Effective mass along ∇x from the ground state's density, in a hexagonal lattice with plane group p6

In the infinite continuum, H = −∇² + (∇²√ρ)/√ρ has ground state √ρ, where

ρ = 1 + 0.15 C₁ − 0.2 C₂ + 0.06 C₃
C₁ = cos x + cos y + cos(x − y)
C₂ = cos(2x − y) + cos(x − 2y) + cos(x + y)
C₃ = cos(3x − 2y) + cos(2x + y) + cos(x − 3y)

The coordinates are the phases of the reciprocal basis vectors, in which ∇² = ∂x² + ∂x∂y + ∂y². For small k along ∇x the lowest band is φ|k|². Bound φ = m/m*, which is also a mean-field condensate's superfluid fraction at this density.

Bounds are rounded outwards (lower ones down, upper ones up). Percentages come from the printed numbers.

For periodic u, the state √ρ exp(iκ(x + u)) has energy κ²J, where J = ⟨ρ|∇(x + u)|²⟩ is a mean over the cell. The best u is exact to order κ², so φ = min J. Subdividing the cell proves 0.08 ≤ ρ ≤ 1.39, so φ ≥ 0.08. By Cauchy–Schwarz, any conserved current also gives a lower bound. A uniform one gives φ ≥ 1/⟨1/ρ⟩ ≥ 0.77. At fixed x, ρ averages to 1 + 0.15 cos x, so the best u(x) gives the harmonic mean of that, φ ≤ 0.989.

Any u has a residual r = ∇·ρ∇(x + u), and correcting it would lower J by exactly ⟨r (−∇·ρ∇)⁻¹ r⟩. Replacing ρ there by its extremes puts the minimum between J − R/0.08 and J − R/1.39, where R = ⟨r (−∇²)⁻¹ r⟩. These 29 waves are needed, with −∇²f = tf:

wave | t | mean square
f₁ = sin x | 1 | 1/2
f₂ = sin(x − y) | 1 | 1/2
f₃ = sin y | 1 | 1/2
f₄ = sin(2x − y) | 3 | 1/2
f₅ = sin(x + y) | 3 | 1/2
f₆ = sin(3x − 2y) | 7 | 1/2
f₇ = sin(2x + y) | 7 | 1/2
f₈ = sin(x − 3y) | 7 | 1/2
f₉ = sin(x − 2y) | 3 | 1/2
f₁₀ = sin 2x | 4 | 1/2
f₁₁ = sin(2x − 2y) | 4 | 1/2
f₁₂ = sin 2y | 4 | 1/2
f₁₃ = sin(3x − y) | 7 | 1/2
f₁₄ = sin(2x − 3y) | 7 | 1/2
f₁₅ = sin(x + 2y) | 7 | 1/2
f₁₆ = sin 3x | 9 | 1/2
f₁₇ = sin(3x − 3y) | 9 | 1/2
f₁₈ = sin 3y | 9 | 1/2
f₁₉ = sin(4x − 2y) | 12 | 1/2
f₂₀ = sin(2x + 2y) | 12 | 1/2
f₂₁ = sin(2x − 4y) | 12 | 1/2
f₂₂ = sin(4x − y) | 13 | 1/2
f₂₃ = sin(4x − 3y) | 13 | 1/2
f₂₄ = sin(3x + y) | 13 | 1/2
f₂₅ = sin(3x − 4y) | 13 | 1/2
f₂₆ = sin 4x | 16 | 1/2
f₂₇ = sin 4y | 16 | 1/2
f₂₈ = sin(5x − 3y) | 19 | 1/2
f₂₉ = sin(3x + 2y) | 19 | 1/2

∇x·∇C₁ = −f₁ − 0.5 f₂ − 0.5 f₃, ∇x·∇C₂ = −1.5 f₄ − 1.5 f₅ and ∇x·∇C₃ = −2 f₆ − 2.5 f₇ + 0.5 f₈. So u = 0 has r = −0.15 f₁ − 0.075 f₂ − 0.075 f₃ + 0.3 f₄ + 0.3 f₅ − 0.12 f₆ − 0.15 f₇ + 0.03 f₈ and R = 0.15²×(1/2)/1 + 0.075²×(1/2)/1 + 0.075²×(1/2)/1 + 0.3²×(1/2)/3 + 0.3²×(1/2)/3 + 0.12²×(1/2)/7 + 0.15²×(1/2)/7 + 0.03²×(1/2)/7 ≈ 0.04958, giving 0.380 ≤ φ ≤ 0.965, which gains nothing from below. Next vary u in f₁, f₂, f₄ and f₅.

−∇·(C₁∇f₁) = (1/4) f₂ + (1/4) f₃ + (3/4) f₄ + (3/4) f₅ + f₁₀
−∇·(C₂∇f₁) = (1/4) f₂ + (1/4) f₃ + (5/4) f₇ + (1/2) f₁₁ + (1/2) f₁₂ + (5/4) f₁₃
−∇·(C₃∇f₁) = (3/4) f₅ + (1/2) f₁₁ + (1/4) f₁₄ + (3/4) f₁₈ + (3/2) f₁₉ + (7/4) f₂₄
−∇·(C₁∇f₂) = (1/4) f₁ − (1/4) f₃ + (3/4) f₄ + (3/4) f₉ + f₁₁
−∇·(C₂∇f₂) = (1/4) f₁ − (1/4) f₃ + (5/4) f₆ + (1/2) f₁₀ − (1/2) f₁₂ + (5/4) f₁₄
−∇·(C₃∇f₂) = (3/4) f₄ − (1/2) f₁₂ − (1/4) f₁₅ + (3/4) f₁₆ + (3/2) f₂₁ + (7/4) f₂₃
−∇·(C₁∇f₄) = (3/4) f₁ + (3/4) f₂ + (9/4) f₆ + (3/2) f₁₀ + (3/2) f₁₁ + (9/4) f₁₃
−∇·(C₂∇f₄) = (3/4) f₅ + (3/4) f₉ + (9/4) f₁₆ + (9/4) f₁₇ + 3 f₁₉
−∇·(C₃∇f₄) = (3/4) f₂ + (3/4) f₁₅ + (9/4) f₂₅ + 3 f₂₆ + (15/4) f₂₈
−∇·(C₁∇f₅) = (3/4) f₁ + (3/4) f₃ + (9/4) f₇ + (3/2) f₁₀ + (3/2) f₁₂ + (9/4) f₁₅
−∇·(C₂∇f₅) = (3/4) f₄ − (3/4) f₉ + (9/4) f₁₆ + (9/4) f₁₈ + 3 f₂₀
−∇·(C₃∇f₅) = (3/4) f₁ − (3/4) f₁₄ + (9/4) f₂₂ + 3 f₂₇ + (15/4) f₂₉

With coefficients c₁, c₂, c₄ and c₅, J = 1 + 0.15 c₁ + 0.075 c₂ − 0.3 c₄ − 0.3 c₅ + 0.5 c₁² − 0.0125 c₁c₂ + 0.1125 c₁c₄ + 0.1575 c₁c₅ + 0.5 c₂² + 0.1575 c₂c₄ + 1.5 c₄² − 0.15 c₄c₅ + 1.5 c₅². Near its minimum, u = −0.18 f₁ − 0.1 f₂ + 0.12 f₄ + 0.12 f₅ has J ≈ 0.948 and
r = −0.00365 f₁ + 0.00385 f₂ − 0.0895 f₃ − 0.006 f₄ − 0.01365 f₅ − 0.1855 f₆ − 0.2355 f₇ + 0.03 f₈ + 0.01125 f₉ − 0.037 f₁₀ − 0.0246 f₁₁ − 0.038 f₁₂ − 0.0855 f₁₃ − 0.0169 f₁₄ − 0.0474 f₁₅ + 0.1125 f₁₆ + 0.054 f₁₇ + 0.0621 f₁₈ + 0.0882 f₁₉ + 0.072 f₂₀ + 0.009 f₂₁ − 0.0162 f₂₂ + 0.0105 f₂₃ + 0.0189 f₂₄ − 0.0162 f₂₅ − 0.0216 f₂₆ − 0.0216 f₂₇ − 0.027 f₂₈ − 0.027 f₂₉.
Then R ≈ 0.0134 (its largest parts being 30% from f₃, 30% from f₇ and 18% from f₆), so 0.78 ≤ φ ≤ 0.94. The best u has the symmetry of ∇x·∇ρ, and all such waves up to a cutoff give:

symmetrized waves in u | J ≤ | φ ≥ | φ ≤ | width/(1 − φ) | time
15 with t ≤ 7 | 0.936 | 0.890 | 0.934 | 62% | 1 ms
36 with t ≤ 19 | 0.9307 | 0.9213 | 0.9302 | 13% | 4 ms
81 with t ≤ 43 | 0.9294 | 0.9282 | 0.9293 | 1.6% | 2 ms
180 with t ≤ 97 | 0.929138 | 0.929061 | 0.929133 | 0.10% | 18 ms
384 with t ≤ 211 | 0.9291213 | 0.9291186 | 0.9291211 | 0.0035% | 31 ms

So 1.0762859 ≤ m*/m ≤ 1.0762889. Second order in ρ − 1 gives 1 − 0.04958, which is provably too high, by about 30% of 1 − φ.

Changing the modulation gives:

ρ | second order | certified φ
1 + 0.075 C₁ − 0.1 C₂ + 0.03 C₃ | 0.9876 | [0.9859, 0.9860]
1 − 0.075 C₁ + 0.1 C₂ − 0.03 C₃ | 0.9876 | [0.9886, 0.9887]
1 − 0.2 C₂ + 0.06 C₃ | 0.9673 | [0.9637, 0.9638]
1 + 0.15 C₁ + 0.06 C₃ | 0.9804 | [0.9803, 0.9804]
1 + 0.15 C₁ − 0.2 C₂ | 0.9531 | [0.9399, 0.9400]